Bounds on the spin states of a tetrahedron of two-orbital ions with 10 electrons

The cluster has eight orbitals and 10 electrons, with model parameters in eV:
- ions A, B, C and D: orbitals a and b at ε = 0, with a raised by 1; U = 3, J = 0.7
Each atom has Σ εᵢnᵢ + U Σ nᵢ↑nᵢ↓, plus Kanamori's (U − 5J/2)nᵢnⱼ − 2J Sᵢ·Sⱼ + J(c†ᵢ↑c†ᵢ↓cⱼ↓cⱼ↑ + h.c.) for each pair of its orbitals. The hopping −t Σσ (c†ᵢσ cⱼσ + h.c.) has t = 0.6 for A(a)–B(a), B(a)–C(a), C(a)–D(a), A(a)–D(a), A(a)–C(a) and B(a)–D(a); t = 0.15 for A(b)–B(b), B(b)–C(b), C(b)–D(b), A(b)–D(b), A(b)–C(b) and B(b)–D(b).

E(S) is this finite model's lowest energy with total spin S, measured from 16.8 eV, the rounded minimum without hopping. Which spin is lowest, and how much of the Hilbert space does a proof need?

Bounds are rounded outwards (lower ones down, upper ones up, after a tiny safety margin that can shift even round values). Unless stated otherwise, differences and percentages come from the printed numbers.

Write n(s) for an atom with n electrons and spin s. The atomic multiplets used below are
- A, B, C and D: 1(1/2) at 0 and 1; 2(1) at 1.9; 2(0) at 2.779, 3.3 and 5.221; 3(1/2) at 6.5 and 7.5; 4(0) at 13

Sort the states of spin S into classes by the multiplet on each atom, merging classes that differ by a symmetry of the bond pattern. If a state's parts have lengths xₖ, then ⟨H⟩ ≥ Σ fₖxₖ² − 2Σ τₖₗxₖxₗ, where fₖ is class k's atomic energy and τₖₗ, for l < k, is the norm of the hopping between two classes. So this comparison matrix's lowest eigenvalue bounds E(S) from below. H also conserves the parity of the electron count in each of {A(a), B(a), C(a), D(a)} and {A(b), B(b), C(b), D(b)}, so each parity sector can have its own matrix, and E(S) is at least the least of their bounds. Numerically a lowest state lies in (even, even) for S = 0 and 2. There the matrix has 42 classes for S = 0 and 14 classes for S = 2, of which the table lists the main ones. Hopping within a class lowers f by the amount shown.

class | A B C D | f | τ to earlier rows, S = 0 | τ to earlier rows, S = 2 | x² at the bound, S = 2 | true weight
1 | 3(1/2) 3(1/2) 2(1) 2(1) | 0 | 0.300 within | 0.300 within | 0.461 | 0.623
2 | 3(1/2) 3(1/2) 2(1) 2(0) | 1.4 | 0.300 to 1, 0.212 within | 0.234 to 1, 0.225 within | 0.056 | <10⁻⁵
3 | 3(1/2) 3(1/2) 2(0) 2(0) | 1.758 | 2.18 within | no such state | – | –
4 | 3(1/2) 3(1/2) 2(1) 2(0) | 1.879 | 1.14 to 1, 0.572 to 2, 0.110 to 3, 0.880 within | 0.991 to 1, 0.572 to 2, 1.31 within | 0.240 | 0.254
5 | 4(0) 2(1) 2(1) 2(0) | 2.779 | 1.14 to 1, 1.06 to 4 | 1.14 to 1, 1.06 to 4 | 0.089 | 0.113
6 | 3(1/2) 3(1/2) 2(0) 2(0) | 2.8 | 0.318 to 2, 0.300 within | no such state | – | –
7 | 3(1/2) 3(1/2) 2(0) 2(0) | 3.279 | 0.991 to 2, 0.0638 to 3, 0.650 to 4, 0.809 to 6, 0.934 within | no such state | – | –
8 | 3(1/2) 3(1/2) 3(1/2) 1(1/2) | 6.5 + 6.5 + 6.5 + 1 − 16.8 = 3.7 | 0.411 to 1, 0.260 to 2, 0.421 to 3, 0.184 to 6 | 0.367 to 1, 0.367 to 2 | 0.003 | <10⁻⁵
9 | 3(1/2) 3(1/2) 3(1/2) 1(1/2) | 7.5 + 6.5 + 6.5 − 16.8 = 3.7 | 1.04 to 1, 0.849 to 2, 0.0860 to 3, 0.820 to 4, 0.600 to 6, 0.876 to 7 | 0.849 to 1, 0.849 to 2, 1.01 to 4 | 0.065 | <10⁻⁵
10 | 3(1/2) 3(1/2) 2(0) 2(0) | 3.758 | 1.40 to 4, 0.809 to 7, 0.0542 within | no such state | – | –
11 | 3(1/2) 3(1/2) 2(1) 2(0) | 4.321 | 0.361 to 1, 0.180 to 2, 0.197 to 4, 0.259 to 9, 0.456 within | 0.312 to 1, 0.180 to 2, 0.197 to 4, 0.319 to 9, 0.941 within | 0.010 | 0.004
12 | 4(0) 3(1/2) 2(1) 1(1/2) | 4.6 | 1.20 to 1, 0.600 to 2, 0.143 to 4, 0.927 to 5, 0.919 to 9, 0.0451 to 11, 0.942 within | 1.04 to 1, 0.600 to 2, 0.143 to 4, 0.927 to 5, 0.972 to 9, 0.0451 to 11, 1.28 within | 0.065 | 0.003
13 | 4(0) 3(1/2) 2(0) 1(1/2) | 6 | 1.04 to 2, 0.849 to 6, 0.143 to 7, 0.860 to 9, 0.595 to 12, 0.940 within | no such state | – | –
14 | 4(0) 3(1/2) 2(0) 1(1/2) | 6.479 | 0.735 to 4, 1.04 to 5, 0.424 to 7, 1.14 to 9, 0.286 to 10, 0.701 to 12, 0.405 to 13, 0.293 within | no such state | – | –
the rest | … | … | … | … | 0.011 | 0.003

With their entries unrounded, the whole matrices' lowest eigenvalues are at least −3.195 and −2.417. Next, keep all states below a cut in f. Alone they give an upper bound. Keeping their coupling to the rest, whose own block is replaced by floors from its comparison matrix, gives a lower bound. For S = 2 the cuts keep 30, 180, 392 and 420 of 420 states. The last row is a verified diagonalization, and the others took 17 s in all.

method | E(0) | E(1) | E(2) | E(3)
classes by charge alone | ≥ −3.612 | ≥ −3.547 | ≥ −2.879 | ≥ −1.069
classes by multiplet | ≥ −3.195 | ≥ −3.557 | ≥ −2.503 | ≥ −1.069
classes by multiplet and parity | ≥ −3.195 | ≥ −3.557 | ≥ −2.503 | ≥ −1.069
cut at 1 eV | [−3.195, −0.299] | [−3.557, −0.362] | [−2.503, −0.299] | [−1.069, −0.299]
cut at 3 eV | [−2.220, −1.133] | [−2.237, −1.116] | [−1.449, −1.355] | [−1.069, −1.068]
cut at 6 eV | [−1.405, −1.382] | [−1.371, −1.335] | [−1.408, −1.407] | [−1.069, −1.068]
cut at 10 eV | [−1.397, −1.396] | [−1.362, −1.361] | [−1.408, −1.407] | [−1.069, −1.068]
all states | [−1.3966, −1.3965] | [−1.3611, −1.3610] | [−1.4071, −1.4070] | [−1.0685, −1.0684]

For S = 2 the multiplet bound in the sector shown misses the last row's upper end by 1.01 eV, or 72% of |E(2)|, which measures the gain from hopping. Making the true state's couplings between classes all negative accounts for 12% of the unrounded slack; that part is interference around loops of classes. Finer classes needn't help: for S = 1, splitting the charge classes by multiplet lowers the bound. The ground state is a quintet, and the singlet is 10.4 to 10.6 meV higher. Given its upper bound, the rows down to the cut at 6 eV already exclude the other spins shown. Comparing the bounds by multiplet and parity with each other would wrongly favour S = 1.

With every hopping scaled, the bound by multiplet and parity and a numerical eigenvector give these brackets.

factor | E(0) | E(1) | E(2) | E(3) | width/|E(2)|
0.25 | [−0.229, −0.156] | [−0.253, −0.145] | [−0.199, −0.144] | [−0.07501, −0.07499] | 38%
0.5 | [−0.879, −0.466] | [−1.001, −0.434] | [−0.716, −0.441] | [−0.15001, −0.14999] | 62%
1.5 | [−6.004, −2.906] | [−6.557, −2.800] | [−4.827, −2.601] | [−2.18050, −2.18049] | 86%
2 | [−8.970, −4.635] | [−9.689, −4.293] | [−7.224, −3.872] | [−3.29847, −3.29846] | 87%